Bazley against Temple for masses 3, 1 and 50 and charges −3/4, −1 and 10

In the 3D continuum (ħ = 1), three particles with masses 3, 1 and 50 and charges −3/4, −1 and 10 have
H = p₁²/6 + p₂²/2 + p₃²/100 + 3/(4r₁₂) − 15/(2r₁₃) − 10/r₂₃.
E is the bottom of the spectrum at zero total momentum.

Final and intermediate bounds are rounded outwards (lower ones down, upper ones up), with the masses around a fixed centre rounded up. Gaps come from the printed bounds.

1. Bazley's projection. Since p₃² = (p₁ + p₂)² = p₁²/2 − p₂² + 2((1/2)p₁ + p₂)², the kinetic energy is at least that of masses 2.92 and 1.03 around a fixed centre. Without 3/(4r₁₂) the ground state is exp(−21.9r₁₃ − 10.3r₂₃), at −657/8 − 103/2 = −1069/8, and the next level is 309/8 higher. That alone gives E ≥ −133.625. The bare ground state has ⟨r₁₂⟩ = 3/43.8 + 3/20.6 − (3·21.9² + 7·21.9·10.3 + 3·10.3²)/(2·32.2³) ≤ 0.1642, so by Cauchy–Schwarz 3/(4r₁₂) is at least (3/4)/0.1642 times its projector. That lifts this one state and leaves the next level where it is.
E ≥ −1069/8 + min((3/4)/0.1642, 309/8) ≥ −129.058. It also shows that H's second level is at least −95.

2. Unscreened exponents. For ψ = exp(−21.2r₁₃ − 9.8r₂₃),
Hψ/ψ = −962861/7500 − 7/(750r₁₃) − 0.004/r₂₃ + 3/(4r₁₂) − 4.1552·cos θ, with θ the angle at 3.
1/r₁₃ has mean and standard deviation 21.2, and 1/r₂₃ has 9.8; cos θ has mean 0 and variance 1/3. These are independent. Particle 2's cloud has the potential 1/r − (9.8 + 1/r)e^(−19.6r), and ⟨1/r₁₂²⟩ = ∫k dk/((1 + k²/1797.76)(1 + k²/384.16))².
⟨1/r₁₂⟩ = 21.2·9.8·(21.2² + 3·21.2·9.8 + 9.8²)/31³ ≈ 8.15084
⟨1/r₁₂²⟩ = 2·207.76²·545.48/353.4² − 8·207.76⁴·ln(21.2/9.8)/353.4³ ≈ 116.471, so Var(1/r₁₂) ≈ 50.035
⟨1/(r₁₂r₁₃)⟩ = 21.2²·9.8·40.8/31² ≈ 186.997, so their covariance is about 14.199
⟨1/(r₁₂r₂₃)⟩ = 9.8²·21.2·52.2/31² ≈ 110.595, so their covariance is about 30.717
⟨cos θ/r₁₂⟩ = 207.76²/31³ ≈ 1.4489
H's mean is −962861/7500 − (7/750)·21.2 − 0.004·9.8 + (3/4)·8.15084, between −122.506 and −122.505, so E ≤ −122.505. Its variance, about ((7/750)·21.2)² + (0.004·9.8)² + 4.1552²/3 + (9/16)·50.035 − 0.014·14.199 − 0.006·30.717 − 6.2328·1.4489, is at most 24.53.
Temple's inequality, mean − variance/(second level − mean), gives E ≥ −122.506 − 24.53/(122.505 − 95) ≥ −123.398.

3. Screened exponents. For ψ = exp(−21r₁₃ − 9.3r₂₃),
Hψ/ψ = −122.0199 − 0.08/r₁₃ − 0.514/r₂₃ + 3/(4r₁₂) − 3.906·cos θ.
1/r₁₃ has mean and standard deviation 21, and 1/r₂₃ has 9.3.
⟨1/r₁₂⟩ = 21·9.3·(21² + 3·21·9.3 + 9.3²)/30.3³ ≈ 7.81667
⟨1/r₁₂²⟩ = 2·195.3²·527.49/354.51² − 8·195.3⁴·ln(21/9.3)/354.51³ ≈ 107.409, so Var(1/r₁₂) ≈ 46.309
⟨1/(r₁₂r₁₃)⟩ = 21²·9.3·39.6/30.3² ≈ 176.901, so their covariance is about 12.751
⟨1/(r₁₂r₂₃)⟩ = 9.3²·21·51.3/30.3² ≈ 101.489, so their covariance is about 28.794
⟨cos θ/r₁₂⟩ = 195.3²/30.3³ ≈ 1.3711
H's mean is −122.0199 − 0.08·21 − 0.514·9.3 + (3/4)·7.81667, between −122.618 and −122.617, so E ≤ −122.617. Its variance, about (0.08·21)² + (0.514·9.3)² + 3.906²/3 + (9/16)·46.309 − 0.12·12.751 − 0.771·28.794 − 5.859·1.3711, is at most 25.05.
Temple's inequality gives E ≥ −122.618 − 25.05/(122.617 − 95) ≥ −123.526.

4. Retuned exponents, aimed at Temple's bound. For ψ = exp(−21.2r₁₃ − 9.6r₂₃),
Hψ/ψ = −47401/375 − 7/(750r₁₃) − 0.208/r₂₃ + 3/(4r₁₂) − 4.0704·cos θ.
1/r₁₃ has mean and standard deviation 21.2, and 1/r₂₃ has 9.6.
⟨1/r₁₂⟩ = 21.2·9.6·(21.2² + 3·21.2·9.6 + 9.6²)/30.8³ ≈ 8.02542
⟨1/r₁₂²⟩ = 2·203.52²·541.6/357.28² − 8·203.52⁴·ln(21.2/9.6)/357.28³ ≈ 113.061, so Var(1/r₁₂) ≈ 48.654
⟨1/(r₁₂r₁₃)⟩ = 21.2²·9.6·40.4/30.8² ≈ 183.748, so their covariance is about 13.609
⟨1/(r₁₂r₂₃)⟩ = 9.6²·21.2·52/30.8² ≈ 107.098, so their covariance is about 30.054
⟨cos θ/r₁₂⟩ = 203.52²/30.8³ ≈ 1.4176
H's mean is −47401/375 − (7/750)·21.2 − 0.208·9.6 + (3/4)·8.02542, between −122.579 and −122.578, so E ≤ −122.578. Its variance, about ((7/750)·21.2)² + (0.208·9.6)² + 4.0704²/3 + (9/16)·48.654 − 0.014·13.609 − 0.312·30.054 − 6.1056·1.4176, is at most 18.70.
Temple's inequality gives E ≥ −122.579 − 18.70/(122.578 − 95) ≥ −123.258.

Result: −123.258 ≤ E ≤ −122.617. Relative to the trial state's total binding, 122.617, the gaps are 9.0% (no repulsion), 5.3% (Bazley), 0.64% (Temple, unscreened exponents), 0.74% (Temple, screened exponents) and 0.52% (Temple, retuned exponents). A large basis gives −122.644 (uncertified), 0.614 above the lower bound and 0.027 below the upper. By Eckart's inequality, the ground state's weight in exp(−21r₁₃ − 9.3r₂₃) is at least (122.617 − 95)/(123.258 − 95) ≥ 0.977.

Second case. Three particles with masses 3, 1 and 50 and charges −1, −1 and 20 have
H = p₁²/6 + p₂²/2 + p₃²/100 + 1/r₁₂ − 20/r₁₃ − 20/r₂₃.

1. Bazley's projection. Since p₃² = (p₁ + p₂)² = 2p₁²/3 − 2p₂² + 3((1/3)p₁ + p₂)², the kinetic energy is at least that of masses 2.89 and 1.05 around a fixed centre. Without 1/r₁₂ the ground state is exp(−57.8r₁₃ − 21r₂₃), at −578 − 210 = −788, and the next level is 315/2 higher. That alone gives E ≥ −788. The bare ground state has ⟨r₁₂⟩ = 3/115.6 + 3/42 − (3·57.8² + 7·57.8·21 + 3·21²)/(2·78.8³) ≤ 0.07711, so by Cauchy–Schwarz 1/r₁₂ is at least 1/0.07711 times its projector.
E ≥ −788 + min(1/0.07711, 315/2) ≥ −775.04. It also shows that H's second level is at least −630.5.

2. Unscreened exponents. For ψ = exp(−56.6r₁₃ − 19.6r₂₃),
Hψ/ψ = −5714129/7500 − 1/(750r₁₃) − 0.008/r₂₃ + 1/r₁₂ − 22.1872·cos θ, with θ the angle at 3.
1/r₁₃ has mean and standard deviation 56.6, and 1/r₂₃ has 19.6; cos θ has mean 0 and variance 1/3. These are independent. Particle 2's cloud has the potential 1/r − (19.6 + 1/r)e^(−39.2r), and ⟨1/r₁₂²⟩ = ∫k dk/((1 + k²/12814.24)(1 + k²/1536.64))².
⟨1/r₁₂⟩ = 56.6·19.6·(56.6² + 3·56.6·19.6 + 19.6²)/76.2³ ≈ 17.34004
⟨1/r₁₂²⟩ = 2·1109.36²·3587.72/2819.4² − 8·1109.36⁴·ln(56.6/19.6)/2819.4³ ≈ 537.5734, so Var(1/r₁₂) ≈ 236.90
⟨1/(r₁₂r₁₃)⟩ = 56.6²·19.6·95.8/76.2² ≈ 1035.964, so their covariance is about 54.518
⟨1/(r₁₂r₂₃)⟩ = 19.6²·56.6·132.8/76.2² ≈ 497.2980, so their covariance is about 157.43
⟨cos θ/r₁₂⟩ = 1109.36²/76.2³ ≈ 2.7815
H's mean is −5714129/7500 − (1/750)·56.6 − 0.008·19.6 + 17.34004, between −744.78 and −744.77, so E ≤ −744.77. Its variance, about ((1/750)·56.6)² + (0.008·19.6)² + 22.1872²/3 + 236.90 − (1/375)·54.518 − 0.016·157.43 − 44.3744·2.7815, is at most 275.0.
Temple's inequality, mean − variance/(second level − mean), gives E ≥ −744.78 − 275.0/(744.77 − 630.5) ≥ −747.19.

3. Screened exponents. For ψ = exp(−56.5r₁₃ − 19r₂₃),
Hψ/ψ = −897689/1200 − 11/(300r₁₃) − 0.62/r₂₃ + 1/r₁₂ − 21.47·cos θ.
1/r₁₃ has mean and standard deviation 56.5, and 1/r₂₃ has 19.
⟨1/r₁₂⟩ = 56.5·19·(56.5² + 3·56.5·19 + 19²)/75.5³ ≈ 16.896251
⟨1/r₁₂²⟩ = 2·1073.5²·3553.25/2831.25² − 8·1073.5⁴·ln(56.5/19)/2831.25³ ≈ 511.48763, so Var(1/r₁₂) ≈ 226.00
⟨1/(r₁₂r₁₃)⟩ = 56.5²·19·94.5/75.5² ≈ 1005.5146, so their covariance is about 50.876
⟨1/(r₁₂r₂₃)⟩ = 19²·56.5·132/75.5² ≈ 472.31928, so their covariance is about 151.29
⟨cos θ/r₁₂⟩ = 1073.5²/75.5³ ≈ 2.6777
H's mean is −897689/1200 − (11/300)·56.5 − 0.62·19 + 16.896251, between −745.03 and −745.02, so E ≤ −745.02. Its variance, about ((11/300)·56.5)² + (0.62·19)² + 21.47²/3 + 226.00 − (11/150)·50.876 − 1.24·151.29 − 42.94·2.6777, is at most 216.5.
Temple's inequality gives E ≥ −745.03 − 216.5/(745.02 − 630.5) ≥ −746.93.

4. Retuned exponents, aimed at Temple's bound. For ψ = exp(−56.6r₁₃ − 19.2r₂₃),
Hψ/ψ = −1130953/1500 − 1/(750r₁₃) − 0.416/r₂₃ + 1/r₁₂ − 21.7344·cos θ.
1/r₁₃ has mean and standard deviation 56.6, and 1/r₂₃ has 19.2.
⟨1/r₁₂⟩ = 56.6·19.2·(56.6² + 3·56.6·19.2 + 19.2²)/75.8³ ≈ 17.04829
⟨1/r₁₂²⟩ = 2·1086.72²·3572.2/2834.92² − 8·1086.72⁴·ln(56.6/19.2)/2834.92³ ≈ 520.4073, so Var(1/r₁₂) ≈ 229.76
⟨1/(r₁₂r₁₃)⟩ = 56.6²·19.2·95/75.8² ≈ 1016.996, so their covariance is about 52.063
⟨1/(r₁₂r₂₃)⟩ = 19.2²·56.6·132.4/75.8² ≈ 480.8044, so their covariance is about 153.48
⟨cos θ/r₁₂⟩ = 1086.72²/75.8³ ≈ 2.7116
H's mean is −1130953/1500 − (1/750)·56.6 − 0.416·19.2 + 17.04829, between −744.99 and −744.98, so E ≤ −744.98. Its variance, about ((1/750)·56.6)² + (0.416·19.2)² + 21.7344²/3 + 229.76 − (1/375)·52.063 − 0.832·153.48 − 43.4688·2.7116, is at most 205.4.
Temple's inequality gives E ≥ −744.99 − 205.4/(744.98 − 630.5) ≥ −746.79.

Result: −746.79 ≤ E ≤ −745.02. Relative to the trial state's total binding, 745.02, the gaps are 5.8% (no repulsion), 4.0% (Bazley), 0.29% (Temple, unscreened exponents), 0.26% (Temple, screened exponents) and 0.24% (Temple, retuned exponents). A large basis gives −745.12 (uncertified). By Eckart's inequality, the ground state's weight in exp(−56.5r₁₃ − 19r₂₃) is at least (745.02 − 630.5)/(746.79 − 630.5) ≥ 0.984.